A nuclear rotor with two frozen quasiparticles at spin 11: bounds from sums of squares

A rigid core with rotational constants a_k = 6, 1, 3 carries a fixed angular momentum j = (9/2, 0, 13/2). Its energy is Σ a_k (S_k − j_k)², less the constant 248.25. On the 23 states of S = 11, with [S_x, S_y] = iS_z,
H = 6 S_x² + S_y² + 3 S_z² − 54 S_x − 39 S_z.
Bound the lowest eigenvalue E.

Bounds are rounded outwards (lower ones down, upper ones up). Gaps and percentages come from the printed numbers, unless stated otherwise.

A coherent state along the unit vector n has ⟨S_x²⟩ = 115.5 n_x² + 5.5, so ⟨H⟩ = 693 n_x² + 115.5 n_y² + 346.5 n_z² − 594 n_x − 429 n_z + 55. At n = (0.5, 0, √0.75), E ≤ −180.3. At the unrounded minimum the curvatures of ⟨H⟩/S are 3.029 and 92.29, so harmonic fluctuations would lower its −180.40 by (√92.29 − √3.029)²/4, to −195.87 (uncertified). With m the projection on the unrounded best n, the states m = 10 and 9 lie 47.7 and 96.6 above m = 11, and |⟨11|H|9⟩| ≈ 32.3. Mixing m ≥ 9 gives E ≤ −190.31, m ≥ 7 gives E ≤ −192.90, m ≥ 3 gives E ≤ −193.75 and m ≥ −5 gives E ≤ −193.78.

Berezin–Lieb. H is an integral over coherent-state projectors, which resolve the identity, of a function found by S_x → 12 n_x and S_x² → 12·12.5 n_x² − 6. So E is at least that function's minimum on the sphere. The function is 900 n_x² + 150 n_y² + 450 n_z² − 648 n_x − 468 n_z − 60. Adding −150 (n² − 1) and completing squares, E ≥ −60 + 150 − 324²/750 − 234²/300 ≥ −232.5.

Real squares. Adding −1 times the Casimir S_x² + S_y² + S_z² = 132 gives H − 132 = 5 S_x² + 2 S_z² − 54 S_x − 39 S_z. Completing each square, E ≥ 132 − 27²/5 − 19.5²/2 ≥ −204.0. Equality would need the sharp values S_x = 5.4 and S_z = 9.75, against ΔS_x ΔS_y ≥ |⟨S_z⟩|/2 = 4.875.

Complex squares are positive too, and bring in the commutators:
A = 5.2 S_x + 0.9 iS_y − 26.85, A†A = 27.04 S_x² + 0.81 S_y² − 279.24 S_x − 4.68 S_z + 720.9225,
B = 2.2 S_z − 0.3 iS_y − 19.05, B†B = 0.09 S_y² + 4.84 S_z² − 0.66 S_x − 83.82 S_z + 362.9025.
With −0.8 times the Casimir,
H − 105.6 = 5.2 S_x² + 0.2 S_y² + 2.2 S_z² − 54 S_x − 39 S_z = A†A/5.2 + B†B/2.2 + r S_y² − 26.85²/5.2 − 19.05²/2.2,
where r = 0.2 − 0.9²/5.2 − 0.3²/2.2 ≈ 0.0033 > 0. So E ≥ 105.6 − 26.85²/5.2 − 19.05²/2.2 ≥ −198.00.

Diagonalization gives E ≤ −193.7883, which is about 13.4 below the best coherent state's −180.40. Gaps are shares of that 13.4. The ground state's unrounded moments give ⟨A†A/5.2⟩ ≈ 1.4, ⟨B†B/2.2⟩ ≈ 2.8 and ⟨r S_y²⟩ ≈ 0.057. The harmonic estimate is too low by 16%. The best sums of squares of polynomials of degree d in the spin give these bounds, beside the (uncertified) moments of their dual solutions. Each row has its own certificate, which isn't printed, so d = 1 can beat the rounded squares above.
d | operators | E ≥ | gap | ⟨S_x²⟩ | ⟨S_y²⟩ | ⟨S_z²⟩ | ⟨S_x⟩ | ⟨S_z⟩ | time
1 | 4 | −197.7632 | 30% | 27.84 | 26.35 | 77.81 | 5.21 | 8.81 | 20 ms
2 | 9 | −193.7928 | 0.034% | 29.35 | 17.28 | 85.37 | 5.30 | 9.16 | 60 ms
3 | 16 | −193.7884 | 0.00075% | 29.36 | 17.25 | 85.40 | 5.30 | 9.16 | 0.1 s
exact | – | −193.7884 | – | 29.36 | 17.25 | 85.40 | 5.30 | 9.16 | –

For other spins, with the linear terms multiplied by S/11, the energy, that scale and each method's gap are below. The row S = 11 uses the figures above, and the others unrounded ones.
S | E ≤ | scale | Berezin–Lieb | real squares | d = 1 | d = 2
5/2 | −5.2 | 1.92 | 700% | 174% | 93% | ≤0.01%
11/2 | −42.1 | 5.67 | 402% | 106% | 48% | 0.012%
11 | −193.7 | 13.4 | 289% | 76% | 30% | 0.034%
22 | −820.5 | 30.1 | 229% | 57% | 19% | 0.041%
44 | −3365.5 | 65.7 | 194% | 45% | 13% | 0.039%